Lower bounds from smaller clusters, for a biexciton with hole masses 3 and 1.5 and electron mass 1 in a plane

Four point charges move in a continuous plane, with H = Σ pᵢ²/2mᵢ + Σᵢ<ⱼ qᵢqⱼ/rᵢⱼ and ħ = 1. Particles 1 to 4 have charges +1, +1, −1, −1 and masses 3, 1.5, 1, 1. E is the bottom of the spectrum, at zero total momentum, with identical particles symmetric in space. Labels such as 13 name groups of particles. Bound E by splitting H.

Bounds are rounded outwards (lower ones down, upper ones up), with each ν in the sums over pairs rounded down. Gaps, and percentages of them, come from the printed numbers.

If H is split into pieces, E is at least the sum of their ground energies. An attraction −g/r with kinetic energy νk²/2, where the momentum k is conjugate to the separation, has the ground energy −2g²/ν. An isolated pair has ν = 1/mᵢ + 1/mⱼ:
attracting pairs | g | ν | energy alone
13, 14 | 1 | 4/3 | −1.5
23, 24 | 1 | 5/3 | −1.2

Drop the repulsions (12, 34) and divide each particle's kinetic energy equally among its attractions. Rounded down, the pairs get ν₁₃ = ν₁₄ = 2/3; ν₂₃ = ν₂₄ = 5/6, so E ≥ −2[2 × 1/(2/3) + 2 × 1/(5/6)] = −10.8000. Better, particle 1 gives 0.5 to 13 and 0.5 to 14; 2 gives 0.5 to 23 and 0.5 to 24; 3 gives 0.58 to 13 and 0.42 to 23; 4 gives 0.58 to 14 and 0.42 to 24. Then ν₁₃ = ν₁₄ = 0.7466; ν₂₃ = ν₂₄ = 0.7533, and E ≥ −2[2 × 1/0.7466 + 2 × 1/0.7533] ≥ −10.6676.

At zero total momentum p₁ can be eliminated, and any combination Σcₙpₙ with cⱼ − cᵢ = 1 (and c₁ = 0) is conjugate to the separation of i and j. A semidefinite program picks
k₁₃ = 0.421p₂ + p₃ + 0.24p₄, ν₁₃ = 1.006
k₁₄ = 0.421p₂ + 0.24p₃ + p₄, ν₁₄ = 1.006
k₂₃ = −0.535p₂ + 0.465p₃ − 0.145p₄, ν₂₃ = 1.123
k₂₄ = −0.535p₂ − 0.145p₃ + 0.465p₄, ν₂₄ = 1.123
To three decimals, Σνk² is 0.999p₂² + 1.33p₃² + 1.33p₄² + 0.666p₂·p₃ + 0.666p₂·p₄ + 0.663p₃·p₄, and twice the kinetic energy is p₂² + 1.333p₃² + 1.333p₄² + 0.667p₂·p₃ + 0.667p₂·p₄ + 0.667p₃·p₄. Unrounded, the latter minus the former is positive semidefinite. So E ≥ −2[2 × 1/1.006 + 2 × 1/1.123] ≥ −7.5381.

A triple can also keep part of a repulsion. Each takes a positive part of the kinetic form, which fixes its three ν (rounded here, with their shares of the isolated values; the rest of each is spent in triples that lack that pair). Its energy is at least inf (hφ)/φ for its Hamiltonian h and any φ > 0 (Barta). Here log φ is a polynomial of 255 terms in compactified distances, and Bernstein expansions verify the infimum. With optimized shares:
134: potential −0.51/r₁₃ − 0.51/r₁₄ + 0.6/r₃₄, with ν₁₃ = 0.5775 (43%), ν₁₄ = 0.5775 (43%), ν₃₄ = 0.2550 (13%). Its pair 13 alone would have −0.9008, and the triple is above −0.96258.
234: potential −0.37/r₂₃ − 0.37/r₂₄ + 0.4/r₃₄, with ν₂₃ = 0.5367 (32%), ν₂₄ = 0.5367 (32%), ν₃₄ = 0.1065 (5.3%). Its pair 23 alone would have −0.5102, and the triple is above −0.59274.
123 (and likewise 124): potential −0.49/r₁₃ − 0.63/r₂₃ + 0.5/r₁₂, with ν₁₃ = 0.6997 (52%), ν₂₃ = 1.0004 (60%), ν₁₂ = 0.1334 (13%). Its pair 23 alone would have −0.7935, and the triple is above −1.00187, by a smaller φ of 107 terms.
So E ≥ −0.96258 − 0.59274 − 2 × 1.00187 ≥ −3.5591.

From above, 200 correlated Gaussians give E ≤ −2.9820, in ball arithmetic. Relative to that energy:
pieces | E ≥ | gap | seconds
pairs, equal shares | −10.8000 | 262% | –
pairs, tuned shares | −10.6676 | 258% | –
pairs, mixed momenta | −7.5381 | 153% | 0.02
triples | −3.5591 | 19% | 170
Thus −3.5591 ≤ E ≤ −2.9820, from the row for triples. Triples close 87% of the gap that pairs leave.

The rest is uncertified. The triples' own trial energies add up to −3.4805, so up to about 14% of their gap comes from bounding them, and the rest from the splitting. With the repulsions dropped, the best triples would give about −7.17. In the Gaussian state the repulsion is 1.19 (12) and 1.18 (34), or 52% of the pairs' gap of 4.5561. Each triple's mean in that state exceeds its bound. The last column is the loss, relative to |E|, of the best splitting without that triple and its copies.
triple | mean | excess, over all copies | loss without it
134 | −0.80406 | 0.15852 | 12%
234 | −0.44920 | 0.14354 | 6.7%
123 (×2) | −0.86439 | 0.27496 | 57%

The relaxations' optimal ⟨1/r⟩, beside the Gaussian state's:
pairs | coupling | pairs' optimum | triples' optimum | Gaussians
12 | +1 | dropped | 1.1 | 1.19
13, 14 | −1 | 3.98 | 2.4 | 2.27
23, 24 | −1 | 3.56 | 2.1 | 1.90
34 | +1 | dropped | 0.91 | 1.18